# Aronszajn's intermediate Hamiltonians, which keep a few squares of a positive perturbation: 4 electrons in 4 orbitals of the molecule OB1CO1

The molecule CH₃BO₂ (SMILES OB1CO1, with its heavy atoms numbered from the left). Bond lengths in Å: O1–H5 0.96. We keep 4 electrons in 4 localized RHF/6-31G orbitals, and freeze the other 26. Filled in the mean field: 1 = σ(O1–H5), 2 = p(O1). Empty: 3 = p(B), 4 = σ*(O1–H5). The exchange integrals (pq|pq) listed below are rounded up, to keep the repulsion positive.

H = Σ h_pq E_pq + ½ Σ (pq|rs) (E_pq E_rs − δ_qr E_ps), where E_pq = a†_p↑ a_q↑ + a†_p↓ a_q↓. It is defined by these rounded integrals, in millihartree, with h_pq = h_qp and (pq|rs) = (qp|rs) = (rs|pq). Any others are zero.
h11 = −3005, h22 = −2458, h33 = −1109, h44 = −1739, h14 = −373, h23 = 347
(11|11) = 829, (11|22) = 617, (11|33) = 334, (11|44) = 707, (22|22) = 703, (22|33) = 389, (22|44) = 527, (33|33) = 471, (33|44) = 298, (44|44) = 685
(12|12) = 51, (13|13) = 9, (14|14) = 182, (23|23) = 67, (24|24) = 21, (34|34) = 5
(11|14) = 88, (11|23) = −119, (22|14) = 155, (22|23) = −128, (33|14) = 56, (33|23) = 24, (44|14) = 9, (44|23) = −96
(12|13) = −19, (12|24) = 26, (12|34) = −13, (13|24) = −11, (13|34) = 6, (14|23) = −49, (24|34) = −9

Proved bounds are rounded outwards, and the gaps between them come from the printed numbers. Means, estimates and other approximate numbers below are rounded one at a time, so a list of them can miss its exact total in the last digit, and one that shows as zero may just be small.

Let E be the lowest energy of 4 electrons in a singlet. The plan is to write H = B + V, where B's spectrum is known and V is positive, and then to keep just enough of V. We use the whole space to decide what to keep. But the proof needs V's action on only a few states, so it also works when there are infinitely many, provided that B has only finitely many levels, and no continuum, below E. Write n1 = E_11, T12 = E_12 + E_21 and so on.

## A trial state

H is small enough to diagonalize numerically, so we use the ground state and its energy to choose a short trial state, allowing up to nine configurations and 30 determinants in all. For an upper bound, mix these configurations, where |2↑↓0⟩ means a†_1↑ a†_1↓ a†_2↑ a†_3↓ acting on the vacuum, and so on:
φ1 = |2200⟩
φ2 = |0202⟩
φ3 = |↑↑↓↓⟩ − 2|↑↓↑↓⟩ + |↑↓↓↑⟩ + |↓↑↑↓⟩ − 2|↓↑↓↑⟩ + |↓↓↑↑⟩
φ4 = |2020⟩
φ5 = |2↑↓0⟩ − |2↓↑0⟩
φ6 = |2002⟩
φ7 = |↑02↓⟩ − |↓02↑⟩
The determinant |2200⟩ has the energy −2·3005 − 2·2458 + 829 + 703 + 4·617 − 2·51 = −7028. By the Slater–Condon rules, the lower triangle of ⟨φi|H + 7028|φj⟩ is
φ1: 0
φ2: 182, 2088
φ3: −294, −216, 20538
φ4: 67, 0, −216, 1418
φ5: 0, 0, −600, 304, 1156
φ6: 21, 51, 78, 5, −18, 1518
φ7: 0, 0, 990, −358, −174, −12, 5352
Take ψ = 200 φ1 − 17 φ2 + 3 φ3 − 10 φ4 + 4 φ5 − 2 φ6 − φ7. Then ⟨ψ|H + 7028|ψ⟩ = −927670 and ⟨ψ|ψ⟩ = 40535, so E ≤ −7028 − 927670/40535 ≤ −7050.8.

## Choosing the solvable part

Taking V to be the whole repulsion would leave a lowest energy of about −11297, which is far too low. So put only the repulsion of the density's fluctuation into V. That is ½ Σ (pq|rs) δE_pq δE_rs, with each δE measured from its mean in φ1, and an exact Cholesky factorization shows that it is a sum of squares. What it leaves of H is
−5532 − 648.5 n1 − 239 n2 + 61 n3 + 282.5 n4 + 48.5 T14 − 81 T23
Squaring a_p ± a_q and its adjoint bounds each ±T_pq by n_p + n_q, by 4 − n_p − n_q, and so by 2. Use the first if φ1 has fewer than two electrons in p and q, the second if it has more, and otherwise 2. Putting those squares into V too leaves
B = −5791 − 648.5 n1 − 239 n2 + 61 n3 + 282.5 n4

From here on, measure energies from −7028, so that the upper bound from ψ is −22.8. With the occupations written in a row, the lowest of B's 20 singlet levels are
−538 for 2200, −238 for 2110, −16.5 for 2101, 62 for 2020, 171.5 for 1210
Each square that we keep will have rank one, so adding it to B can lift only one level past a given energy. So a tight bound needs a square for each level of B below E. If no level lies between E and the energy of ψ, that is two squares.

## Keeping one square

Since V = H − B is positive, the Cauchy–Schwarz inequality gives V ≥ V|ψ⟩⟨ψ|V/⟨ψ|V|ψ⟩. More generally, for several states u,
V ≥ Σ V|u_j⟩ (S⁻¹)_jk ⟨u_k|V, with S_jk = ⟨u_j|V|u_k⟩,
because the difference is (1 − R)† V (1 − R), for R = Σ |u_j⟩ (S⁻¹)_jk ⟨u_k|V. Call B plus the right-hand side H′. It acts on each u just as H does, so it is best to start with a good trial state.
For the normalized ψ, V has a mean of about 497, and Vψ has a length of about 525, with 95% of its weight on 2200 and 4.6% on 0202, leaving out any smaller parts.

The lowest levels of H′ are now about −238.1, −23.6 and −16.5. In its lowest state, the part of V that has been left out has a mean of about 815.7.

## The second square

Let w be the lowest state of H′, normalized, and V′ the part of V that is left out. Adding a state χ to the u raises the energy of w by ⟨χ|V′|w⟩²/⟨χ|V′|χ⟩, but the lowest level can't rise past the present second one. For each new square, we evaluate that formula for every configuration of up to six determinants that the u don't already span. The leading candidates are those in the top three, either by that formula or by their weight in w. Here are the leading candidates out of 20 configurations, with computed values.

|2200⟩: weight 0.001 in w, raises its energy by 4.2, new lowest level −236.6
|2↑↓0⟩ − |2↓↑0⟩: weight 0.999 in w, raises its energy by 815.7, new lowest level −23.6
|2020⟩: weight 0.000 in w, raises its energy by 33.5, new lowest level −232.2
|0202⟩: weight 0.000 in w, raises its energy by 0.0, new lowest level −238.1
|0↑↓2⟩ − |0↓↑2⟩: weight 0.000 in w, raises its energy by 29.4, new lowest level −221.0

Take χ1 = |2↑↓0⟩ − |2↓↑0⟩. For the normalized χ1, V has a mean of about 816, and Vχ1 has a length of about 882, with 86% of its weight on 2110, 5.9% on 2020, 4.3% on 0112 and 2.2% on 1111, leaving out any smaller parts.

The lowest levels of H′ are now about −23.6, −16.5 and 32.6. In its lowest state, the part of V that has been left out has a mean of about 1.3.
The lowest level is now within about 12% of the upper bound, which is our rule for stopping.

## Proving the bound

Completing squares in two different orders shows that the number of levels of H′ below L is the number of levels of B below L, less the number of negative eigenvalues of the Weinstein–Aronszajn matrix
W_jk = S_jk + ⟨u_j|V (B − L)⁻¹ V|u_k⟩.
Take L = −23.6, which has two levels of B below it. With the states as written, and not normalized, the lower triangle of W is about
ψ: −1129
χ1: −1928, −3361
Gaussian elimination in exact arithmetic, on the unrounded matrix, gives pivots of about −1129 and −68, of which two are negative. So H′ has no level below L, and E ≥ −7028 − 23.6 = −7051.6.

## Result

So −7051.6 ≤ E ≤ −7050.8 is proved for this Hamiltonian. The window is 0.8 millihartree wide, against the 22.8 by which the upper bound lies below the mean-field determinant. Diagonalizing in floating point gives E ≈ −7051.2, which isn't part of the proof.

# The same method for one C–N π bond and one C–N σ bond of cyanamide with its N1–C bond stretched to 1.90 Å

Cyanamide (CH₂N₂, SMILES NC#N, with its heavy atoms numbered from the left), with its N1–C bond stretched from 1.32 to 1.90 Å. Its heavy atoms lie in the xy plane. Bond lengths in Å: C–N3 1.15. We keep 4 electrons in 4 localized RHF/6-31G orbitals, and freeze the other 18. Filled in the mean field: 1 = σ(N1–C), 2 = πy(C–N3). Empty: 3 = σ*(N1–C), 4 = π*(C–N3). The exchange integrals (pq|pq) listed below are rounded up, to keep the repulsion positive.

H = Σ h_pq E_pq + ½ Σ (pq|rs) (E_pq E_rs − δ_qr E_ps), where E_pq = a†_p↑ a_q↑ + a†_p↓ a_q↓. It is defined by these rounded integrals, in units of 5 millihartree, with h_pq = h_qp and (pq|rs) = (qp|rs) = (rs|pq). Any others are zero.
h11 = −372, h22 = −334, h33 = −279, h44 = −266, h13 = 40, h24 = −28
(11|11) = 112, (11|22) = 67, (11|33) = 112, (11|44) = 76, (22|22) = 105, (22|33) = 64, (22|44) = 105, (33|33) = 124, (33|44) = 73, (44|44) = 110
(12|12) = 4, (13|13) = 35, (14|14) = 7, (23|23) = 3, (24|24) = 32, (34|34) = 5
(11|13) = −4, (11|23) = 1, (11|24) = 20, (11|34) = −1, (22|13) = −19, (22|23) = −1, (22|24) = −8, (33|12) = 1, (33|13) = 9, (33|23) = 1, (33|24) = 18, (33|34) = −1, (44|13) = −22, (44|23) = −1, (44|24) = −3
(12|13) = 1, (12|14) = 4, (12|23) = −3, (12|34) = −4, (13|23) = 1, (13|24) = −8, (14|23) = −4, (14|34) = −5, (23|34) = 3, (24|34) = −1

Let E be the lowest energy of 4 electrons in a singlet.

## A trial state

H is small enough to diagonalize numerically, so we use the ground state and its energy to choose a short trial state, allowing up to nine configurations and 30 determinants in all. For an upper bound, mix these configurations, where |↑2↓0⟩ means a†_1↑ a†_2↑ a†_2↓ a†_3↓ acting on the vacuum, and so on:
φ1 = |2200⟩
φ2 = |0220⟩
φ3 = |2002⟩
φ4 = |↑↓↑↓⟩ − |↑↓↓↑⟩ − |↓↑↑↓⟩ + |↓↑↓↑⟩
φ5 = |0022⟩
φ6 = |0202⟩
φ7 = |↑2↓0⟩ − |↓2↑0⟩
φ8 = |2↑0↓⟩ − |2↓0↑⟩
φ9 = |2020⟩
The determinant |2200⟩ has the energy −2·372 − 2·334 + 112 + 105 + 4·67 − 2·4 = −935. By the Slater–Condon rules, the lower triangle of ⟨φi|H + 935|φj⟩ is
φ1: 0
φ2: 35, 188
φ3: 32, 0, 171
φ4: 24, 0, 0, 606
φ5: 0, 32, 35, 24, 361
φ6: 7, 5, 4, −8, 3, 306
φ7: 2, 28, 0, 6, 0, −10, 246
φ8: 0, 0, 10, 8, 0, −8, −24, 230
φ9: 3, 4, 5, −8, 7, 0, 6, 6, 247
Take ψ = 100 φ1 − 18 φ2 − 18 φ3 − 4 φ4 + 4 φ5 − 2 φ6 + φ7 + φ8 − φ9. Then ⟨ψ|H + 935|ψ⟩ = −140885 and ⟨ψ|ψ⟩ = 10737, so E ≤ −935 − 140885/10737 ≤ −948.12.

## Choosing the solvable part

Taking V to be the whole repulsion would leave a lowest energy of about −1462, which is far too low. So put only the repulsion of the density's fluctuation into V. That is ½ Σ (pq|rs) δE_pq δE_rs, with each δE measured from its mean in φ1, and an exact Cholesky factorization shows that it is a sum of squares. What it leaves of H is
−702 − 93 n1 − 62 n2 − 10.5 n3 + 19 n4 − 0.5 T12 − 4.5 T13 − 2 T24 − 1.5 T34
Squaring a_p ± a_q and its adjoint bounds each ±T_pq by n_p + n_q, by 4 − n_p − n_q, and so by 2. Use the first if φ1 has fewer than two electrons in p and q, the second if it has more, and otherwise 2. Putting those squares into V too leaves
B = −717 − 92.5 n1 − 61.5 n2 − 12 n3 + 17.5 n4

From here on, measure energies from −935, so that the upper bound from ψ is −13.12. With the occupations written in a row, the lowest of B's 20 singlet levels are
−90 for 2200, −40.5 for 2110, −11 for 2101, −9.5 for 1210, 9 for 2020
Each square that we keep will have rank one, so adding it to B can lift only one level past a given energy. So a tight bound needs a square for each level of B below E. If no level lies between E and the energy of ψ, that is two squares.

## Keeping one square

For the normalized ψ, V has a mean of about 65.7, and Vψ has a length of about 77.7, with 91% of its weight on 2200, 3.6% on 0220 and 3.4% on 2002, leaving out any smaller parts.

The lowest levels of H′ are now about −40.50, −13.33 and −10.99. In its lowest state, the part of V that has been left out has a mean of about 116.49.

## The second square

Here are the leading candidates out of 20 configurations, with computed values.

|2200⟩: weight 0.000 in w, raises its energy by 0.05, new lowest level −40.48
|2↑↓0⟩ − |2↓↑0⟩: weight 1.000 in w, raises its energy by 116.49, new lowest level −13.33
|20↑↓⟩ − |20↓↑⟩: weight 0.000 in w, raises its energy by 6.40, new lowest level −38.20
|↑↓20⟩ − |↓↑20⟩: weight 0.000 in w, raises its energy by 7.32, new lowest level −37.93
|0220⟩: weight 0.000 in w, raises its energy by 0.02, new lowest level −40.49

Take χ1 = |2↑↓0⟩ − |2↓↑0⟩. For the normalized χ1, V has a mean of about 116.5, and Vχ1 has a length of about 124.7, with 87% of its weight on 2110, 6.6% on 1120 and 5.4% on 2011, leaving out any smaller parts.

The lowest levels of H′ are now about −13.33, −11.00 and −9.44. In its lowest state, the part of V that has been left out has a mean of about 3.38.
The lowest level is now within about 12% of the upper bound, which is our rule for stopping.

## Proving the bound

Take L = −13.34, which has two levels of B below it. With the states as written, and not normalized, the lower triangle of W is about
ψ: −108
χ1: −174, −689
Gaussian elimination in exact arithmetic, on the unrounded matrix, gives pivots of about −108 and −409, of which two are negative. So H′ has no level below L, and E ≥ −935 − 13.34 = −948.34.

## Result

So −948.34 ≤ E ≤ −948.12 is proved for this Hamiltonian. The window is 0.22 wide (about 1.1 millihartree), against the 13.12 by which the upper bound lies below the mean-field determinant. Diagonalizing in floating point gives E ≈ −948.18, which isn't part of the proof.

# The same method for 6 electrons in 6 orbitals of diazomethane

Diazomethane (CH₂N₂, SMILES C=[N+]=[N-], with its heavy atoms numbered from the left). Bond lengths in Å: C–N2 1.25; N2–N3 1.13; C–H4 1.07. We keep 6 electrons in 6 localized RHF/6-31G* orbitals, and freeze the other 16. Filled in the mean field: 1 = σ(N2–N3), 2 = σ(C–H4), 3 = π(C–N2). Empty: 4 = π*(C–N2–N3), 5 = σ*(C–H4), 6 = σ*(N2–N3). The exchange integrals (pq|pq) listed below are rounded up, to keep the repulsion positive.

H = Σ h_pq E_pq + ½ Σ (pq|rs) (E_pq E_rs − δ_qr E_ps), where E_pq = a†_p↑ a_q↑ + a†_p↓ a_q↓. It is defined by these rounded integrals, in units of 10 millihartree, with h_pq = h_qp and (pq|rs) = (qp|rs) = (rs|pq). Any others are zero.
h11 = −356, h22 = −268, h33 = −255, h44 = −223, h55 = −175, h66 = −165, h16 = −20, h25 = −23, h34 = 12, h56 = 1
(11|11) = 92, (11|22) = 24, (11|33) = 40, (11|44) = 53, (11|55) = 24, (11|66) = 83, (22|22) = 70, (22|33) = 41, (22|44) = 35, (22|55) = 65, (22|66) = 24, (33|33) = 50, (33|44) = 46, (33|55) = 40, (33|66) = 39, (44|44) = 50, (44|55) = 34, (44|66) = 53, (55|55) = 65, (55|66) = 24, (66|66) = 82
(12|12) = 1, (13|13) = 2, (14|14) = 3, (15|15) = 1, (16|16) = 18, (23|23) = 3, (24|24) = 2, (25|25) = 16, (26|26) = 1, (34|34) = 13, (35|35) = 2, (36|36) = 2, (45|45) = 2, (46|46) = 4
(11|12) = 1, (11|15) = 1, (11|16) = 2, (11|25) = 3, (11|26) = −1, (11|34) = −15, (22|12) = −1, (22|16) = 3, (22|25) = 1, (22|26) = 1, (22|34) = 9, (33|16) = 7, (33|25) = 8, (44|16) = 4, (44|25) = 7, (44|34) = −6, (55|12) = −1, (55|16) = 3, (55|25) = −1, (55|26) = 1, (55|34) = 9, (66|12) = 1, (66|15) = 1, (66|16) = −2, (66|25) = 3, (66|26) = −1, (66|34) = −15
(13|14) = −2, (13|36) = 1, (13|46) = −2, (14|36) = −1, (14|46) = 2, (16|25) = 1, (16|34) = −3, (23|24) = 2, (23|35) = 2, (23|45) = 1, (24|35) = 1, (24|45) = 1, (25|34) = 3, (35|45) = 1, (36|46) = −2

Let E be the lowest energy of 6 electrons in a singlet.

## A trial state

H is small enough to diagonalize numerically, so we use the ground state and its energy to choose a short trial state, allowing up to nine configurations and 30 determinants in all. For an upper bound, mix these configurations, where |2↑↓↑↓0⟩ means a†_1↑ a†_1↓ a†_2↑ a†_3↓ a†_4↑ a†_5↓ acting on the vacuum, and so on:
φ1 = |222000⟩
φ2 = |220200⟩
φ3 = |202020⟩
φ4 = |022002⟩
φ5 = |2↑↑↓↓0⟩ − 2|2↑↓↑↓0⟩ + |2↑↓↓↑0⟩ + |2↓↑↑↓0⟩ − 2|2↓↑↓↑0⟩ + |2↓↓↑↑0⟩
φ6 = |↑2↑↓0↓⟩ − 2|↑2↓↑0↓⟩ + |↑2↓↓0↑⟩ + |↓2↑↑0↓⟩ − 2|↓2↑↓0↑⟩ + |↓2↓↑0↑⟩
φ7 = |2↑20↓0⟩ − |2↓20↑0⟩
φ8 = |200220⟩
φ9 = |22↑↓00⟩ − |22↓↑00⟩
The determinant |222000⟩ has the energy −2·356 − 2·268 − 2·255 + 92 + 70 + 50 + 4·24 + 4·40 + 4·41 − 2·1 − 2·2 − 2·3 = −1138. By the Slater–Condon rules, the lower triangle of ⟨φi|H + 1138|φj⟩ is
φ1: 0
φ2: 13, 92
φ3: 16, 0, 179
φ4: 18, 0, 0, 368
φ5: 18, 12, 12, 0, 1752
φ6: −18, −6, 0, −6, 18, 2898
φ7: −4, 0, −8, 0, 0, 0, 206
φ8: 0, 16, 13, 0, 18, 0, 0, 269
φ9: 0, −12, 0, 0, −18, −12, 10, 0, 110
Take ψ = 500 φ1 − 69 φ2 − 43 φ3 − 24 φ4 − 4 φ5 + 3 φ6 + 8 φ7 + 6 φ8 − 8 φ9. Then ⟨ψ|H + 1138|ψ⟩ = −1126779 and ⟨ψ|ψ⟩ = 257778, so E ≤ −1138 − 1126779/257778 ≤ −1142.37.

## Choosing the solvable part

Taking V to be the whole repulsion would leave a lowest energy of about −1781, which is far too low. So put only the repulsion of the density's fluctuation into V. That is ½ Σ (pq|rs) δE_pq δE_rs, with each δE measured from its mean in φ1, and an exact Cholesky factorization shows that it is a sum of squares. What it leaves of H is
−844 − 102.5 n1 − 44.5 n2 − 29 n3 + 8 n4 + 40 n5 + 73.5 n6 + 1.5 T15 + 2.5 T16 − 0.5 T25 + 3.5 T34 + T56
Squaring a_p ± a_q and its adjoint bounds each ±T_pq by n_p + n_q, by 4 − n_p − n_q, and so by 2. Use the first if φ1 has fewer than two electrons in p and q, the second if it has more, and otherwise 2. Putting those squares into V too leaves
B = −860 − 102.5 n1 − 44.5 n2 − 29 n3 + 8 n4 + 39 n5 + 72.5 n6

From here on, measure energies from −1138, so that the upper bound from ψ is −4.37. With the occupations written in a row, the lowest of B's 175 singlet levels are
−74 for 222000, −37 for 221100, −21.5 for 212100, −6 for 221010, 0 for 220200, 9.5 for 212010, 15.5 for 211200
Each square that we keep will have rank one, so adding it to B can lift only one level past a given energy. So a tight bound needs a square for each level of B below E. If no level lies between E and the energy of ψ, that is four squares.

## Keeping one square

For the normalized ψ, V has a mean of about 66.0, and Vψ has a length of about 70.8, with 94% of its weight on 222000 and 3.6% on 022002, leaving out any smaller parts.

The lowest levels of H′ are now about −37.01, −21.50 and −6.00. In its lowest state, the part of V that has been left out has a mean of about 91.99.

## The second square

Here are the leading candidates out of 170 configurations, with computed values.

|222000⟩: weight 0.001 in w, raises its energy by 0.24, new lowest level −36.92
|22↑↓00⟩ − |22↓↑00⟩: weight 0.999 in w, raises its energy by 91.99, new lowest level −21.50
|202020⟩: weight 0.000 in w, raises its energy by 0.00, new lowest level −37.01
|20↑↓20⟩ − |20↓↑20⟩: weight 0.000 in w, raises its energy by 2.49, new lowest level −35.50
|02↑↓02⟩ − |02↓↑02⟩: weight 0.000 in w, raises its energy by 2.92, new lowest level −34.82

Take χ1 = |22↑↓00⟩ − |22↓↑00⟩. For the normalized χ1, V has a mean of about 92.0, and Vχ1 has a length of about 96.3, with 91% of its weight on 221100, 3.5% on 021102 and 2.8% on 201120, leaving out any smaller parts.

The lowest levels of H′ are now about −21.50, −6.00 and −4.72. In its lowest state, the part of V that has been left out has a mean of about 89.50.

## The third square

|222000⟩: weight 0.000 in w, raises its energy by 0.00, new lowest level −21.50
|22↑0↓0⟩ − |22↓0↑0⟩: weight 0.000 in w, raises its energy by 0.01, new lowest level −21.50
|2↑2↓00⟩ − |2↓2↑00⟩: weight 1.000 in w, raises its energy by 89.50, new lowest level −6.00
|2↑↓200⟩ − |2↓↑200⟩: weight 0.000 in w, raises its energy by 2.74, new lowest level −20.80
|0↑2↓02⟩ − |0↓2↑02⟩: weight 0.000 in w, raises its energy by 3.04, new lowest level −19.19

Take χ2 = |2↑2↓00⟩ − |2↓2↑00⟩. For the normalized χ2, V has a mean of about 89.5, and Vχ2 has a length of about 93.3, with 92% of its weight on 212100, 3.7% on 012102 and 3.3% on 211200, leaving out any smaller parts.

The lowest levels of H′ are now about −6.00, −4.72 and −0.48. In its lowest state, the part of V that has been left out has a mean of about 81.96.

## The fourth square

|22↑0↓0⟩ − |22↓0↑0⟩: weight 1.000 in w, raises its energy by 81.96, new lowest level −4.72
|2↑↓200⟩ − |2↓↑200⟩: weight 0.000 in w, raises its energy by 0.01, new lowest level −6.00
|2↑↓020⟩ − |2↓↑020⟩: weight 0.000 in w, raises its energy by 1.94, new lowest level −5.08
|202↑↓0⟩ − |202↓↑0⟩: weight 0.000 in w, raises its energy by 0.04, new lowest level −5.98
|02↑0↓2⟩ − |02↓0↑2⟩: weight 0.000 in w, raises its energy by 3.15, new lowest level −4.72

Take χ3 = |22↑0↓0⟩ − |22↓0↑0⟩. For the normalized χ3, V has a mean of about 82.0, and Vχ3 has a length of about 85.9, with 91% of its weight on 221010, 4.4% on 021012 and 2.3% on 211020, leaving out any smaller parts.

The lowest levels of H′ are now about −4.72, −0.48 and 9.24. In its lowest state, the part of V that has been left out has a mean of about 0.66.
The lowest level is now within about 12% of the upper bound, which is our rule for stopping.

## Proving the bound

Take L = −4.73, which has four levels of B below it. With the states as written, and not normalized, the lower triangle of W is about
ψ: −2452
χ1: −17.1, −298
χ2: 0, 0, −746
χ3: 0, 0, −141, −10413
Gaussian elimination in exact arithmetic, on the unrounded matrix, gives pivots of about −2452, −298, −746 and −10386, of which four are negative. So H′ has no level below L, and E ≥ −1138 − 4.73 = −1142.73.

## Result

So −1142.73 ≤ E ≤ −1142.37 is proved for this Hamiltonian. The window is 0.36 wide (about 3.6 millihartree), against the 4.37 by which the upper bound lies below the mean-field determinant. Diagonalizing in floating point gives E ≈ −1142.53, which isn't part of the proof.